H in a magnetic field of 1 and in a cavity of radius 5, m = −1, odd in z: finding a lower bound with a short, complete proof

An electron moves at distance r from a charge 1 fixed at the origin, and at distance ρ from the z axis. A magnetic field of strength 1 is parallel to z. In the symmetric gauge, and with spin left out, it adds 1²/8 times the squared distance from the axis, and 1/2 times the angular momentum about it. A hard wall confines it to r ≤ 5. E is the lowest level with angular momentum −1 about the z axis that is odd in z. In atomic units
  H = −∇²/2 + V, with V = −1/r − 1/2 + ρ²/8.
A large variational calculation gives a computed E, which guides the searches but is not used in the proofs. The task is to prove a lower bound without a basis set, and to find an upper bound.

The configurations are 0 ≤ ρ ≤ r ≤ 5. The lowest state is unique and has no nodes beyond those that its symmetry forces, so it is χ times a function of r and ρ, where χ = (x − iy)z. As ∇²χ = 0, ∇²(χf) = χΔf, where Δf = ∇²f + 2∇χ·∇f/χ. Then
  |∇r|² = 1, |∇ρ|² = 1, ∇r·∇ρ = ρ/r, Δr = 6/r, Δρ = 3/ρ.

The local energy of φ = χ exp(−S) is
  W = Hφ/φ = V + ΔS/2 − |∇S|²/2.
For any state ψ of this form, integration by parts gives ⟨ψ|H − W|ψ⟩ = ∫|∇ψ − ψ∇φ/φ|²/2 ≥ 0, so E ≥ inf W (Barta's inequality). Here S must be finite inside the region. It may have cusps, but no kink across a surface, which would add a delta function to W. To be checked by hand, the proof must be short, so allow at most 30 terms in the numerator of W minus a constant, as one fraction in r and ρ. Limits are for ε → 0⁺. Proved bounds are rounded outwards.

A beam search adds simple terms to S one at a time, within that limit, with constants sized from the variational calculation. At each step it keeps up to three forms of S, judged by their gap to the computed E and the length of the numerator, and in all it tries about 110. The steps below retrace the start of the winning form, and show in hindsight that all but the last fall short of the final bound. Each new term is compared with others that are picked afterwards, from those that do clearly worse, or from the best few of those that are too long for the search.

Start with S = αr + β ln(25 − r²), for which
  W = (3α − 1)/r − 1/2 + ρ²/8 − 7β/(25 − r²) − 2βr²/(25 − r²)² − (α − 2βr/(25 − r²))²/2.
A search over simple configurations finds a few that bound inf W from above.
  At r = 5 − ε, ρ = 3 (at the wall, at 37° to the axis), ε²W tends to C₁ = −β²/2 − β/2, which must not be negative.
  At r = 3, ρ = 0 (along the axis), W is W₁ = −α²/2 + 3αβ/8 − 9β²/128 + α − 65β/128 − 5/6.
So inf W ≤ W₁ + C₁/3 = −α²/2 + 3αβ/8 − 91β²/384 + α − 259β/384 − 5/6 = −19543/98304 − (8α − 3β − 8)²/128 − (128β + 115)²/98304. Whatever the coefficients, that is at most −0.19.

Some candidates for a term γf, with all the coefficients optimized (computed):
  f | terms in the numerator | best γ | inf W
  r² | 11 | 0.027 | −0.19
  ρ⁴ | 17 | no gain (meaning under about 1% of what is left to gain)
  rρ²/(10 + r²) | 32 | 0.91 | 0.32
  ρ² | 12 | 0.15 | 0.31
  ρ²/r | 16 | 0.32 | 0.08
  ρ⁴/r² | 22 | no gain
The winning form has f = ρ², for which Δf = 8, so that S = αr + β ln(25 − r²) + γρ².
The winning form has two more terms, ρ⁴ and ln(5 + r), which raise inf W to about 0.350 (computed). But no short proof is found beyond this step, so stop here.
This step's optimum has α ≈ 0.508, β ≈ −0.508 and γ ≈ 0.155. To leave room to round the coefficients, aim for E ≥ 0.3. No short proof of that is found, nor of E ≥ 0.28, so settle for E ≥ 0.24.

Round the coefficients to fractions one at a time, optimizing the rest again. Repeat with larger denominators, and keep the shortest proof found. With S = 9r/20 − 3 ln(25 − r²)/5 + 3ρ²/20,
  ∂S/∂r = 9/20 + 6r/(5(25 − r²)) = 3(75 + 8r − 3r²)/(20(25 − r²))
  ∂S/∂ρ = 3ρ/10
  ΔS = 27/(10r) + 6/5 + 42/(5(25 − r²)) + 12r²/(5(25 − r²)²)
Multiply W − 0.24 by D = 800r(25 − r²)², which is positive, one part at a time:
  D(V − 0.24) = −500000 − 370000r + 40000r² + 29600r³ + 62500rρ² − 800r⁴ − 592r⁵ − 5000r³ρ² + 100r⁵ρ²
  DΔS/2 = 675000 + 384000r − 54000r² − 26400r³ + 1080r⁴ + 480r⁵
  D|∇S|²/2 = 9r(75 + 8r − 3r²)² + 36ρ²(25 − r²)(75 + 8r − 3r²) + 36rρ²(25 − r²)²
    = 50625r + 10800r² + 67500ρ² − 3474r³ + 29700rρ² − 432r⁴ − 5400r²ρ² + 81r⁵ − 2088r³ρ² + 108r⁴ρ² + 36r⁵ρ²
  N = D(W − 0.24) = 175000 − 36625r − 24800r² − 67500ρ² + 6674r³ + 32800rρ² + 712r⁴ + 5400r²ρ² − 193r⁵ − 2912r³ρ² − 108r⁴ρ² + 64r⁵ρ²
Put r = 5 − 5v and ρ = 5w − 5vw, with 0 ≤ v ≤ 1 and 0 ≤ w ≤ 1. Then
  N = 48000 + 156000v − 1478500v² + 3417000v³ − 1800000vw² − 2570625v⁴ + 19550000v²w² + 603125v⁵ − 67850000v³w² + 107562500v⁴w² − 85775000v⁵w² + 33312500v⁶w² − 5000000v⁷w²
    = 125(1 − w²)N₁ + 125w²N₂
  N₁ = 384 + 1248v − 11828v² + 27336v³ − 20565v⁴ + 4825v⁵ = (1 − v)(17 + 5000v⁴) + 2654v⁴(1 − v)² + (1 − v)⁵(367 + 3100v) + 2v² + 6v³ + 946v⁴ + 446v⁶
  N₂ = 384 − 13152v + 144572v² − 515464v³ + 839935v⁴ − 681375v⁵ + 266500v⁶ − 40000v⁷
    = (1 − v)²(2 − 33v + 45v²)²(905 + 68v²)/10 + 1550v²(1 − 2v²)²(1 − v²) + 1930v³(1 − 2v²)²(1 − v) + 20(1 − 12v)²(1 − v)² + 2 + 38v + 363v²/10 + 218v³ + 3032v⁴/5 + 7v⁵ + 3263v⁶/10 + 16v⁷ + 150v⁸
In the final forms, every term is a product of squares and of factors that are nonnegative in the allowed ranges, so W ≥ 0.24 everywhere, and E ≥ 0.24.

For an upper bound, try ψ = χP, with P equal to (25 − r²) times a polynomial. With the parameters optimized (computed), a constant polynomial gives 0.943. Add up to three more terms, one at a time, for as long as each closes at least 5% of the gap to the computed E and leaves the working short.
For the first of them, eight candidates are tried. The best, and a few of those that do clearly worse, would give:
  r: 0.547
  ρ⁴: 0.694
  r²: 0.598
Keep r.
The other seven are tried for the next term, and are listed in the same way:
  ρ⁴: 0.543
  r³: 0.464
  ρ²: 0.512
  rρ²: 0.538
  r²: 0.458
Keep r².
The other six are tried for the next term, and are listed in the same way:
  r⁴: 0.452
  rρ²: 0.436
  ρ²: 0.427
Keep ρ².

Take S = 0 and P = (125 − 51r + 6r² − ρ²)(25 − r²). By the variational principle E ≤ ⟨WP² + |∇P|²/2⟩/⟨P²⟩, where ⟨X⟩ is the mean of X with weight |χ|². Here
  W = V + ΔS/2 − |∇S|²/2 = −1/r − 1/2 + ρ²/8
  P² = 9765625 − 7968750r + 1781875r² − 156250ρ² + 255000r³ + 63750rρ² − 166925r⁴ + 5000r²ρ² + 625ρ⁴ + 17850r⁵ − 5100r³ρ² + 2301r⁶ + 350r⁴ρ² − 50r²ρ⁴ − 612r⁷ + 102r⁵ρ² + 36r⁸ − 12r⁶ρ² + r⁴ρ⁴
  |∇P|²/2 = 1625625/2 − 63750r + 63750ρ²/r − 193825r² − 1250ρ² + 38250r³ − 12750rρ² + 21009r⁴/2 + 1300r²ρ² − 100ρ⁴ − 3672r⁵ + 612r³ρ² + 288r⁶ − 94r⁴ρ² + 6r²ρ⁴
Averaged over directions with weight |χ|², ρ² → 4r²/7, ρ⁴ → 8r⁴/21 and ρ⁶ → 64r⁶/231. The radial integral has the weight r⁶, with r from 0 to 5. Every integrand is then a polynomial.
With the exact means, ⟨P²⟩ ≈ 15090 and ⟨WP² + |∇P|²/2⟩ ≈ 6485, which proves E ≤ 0.430.

Together, 0.24 ≤ E ≤ 0.430, a window of 0.19.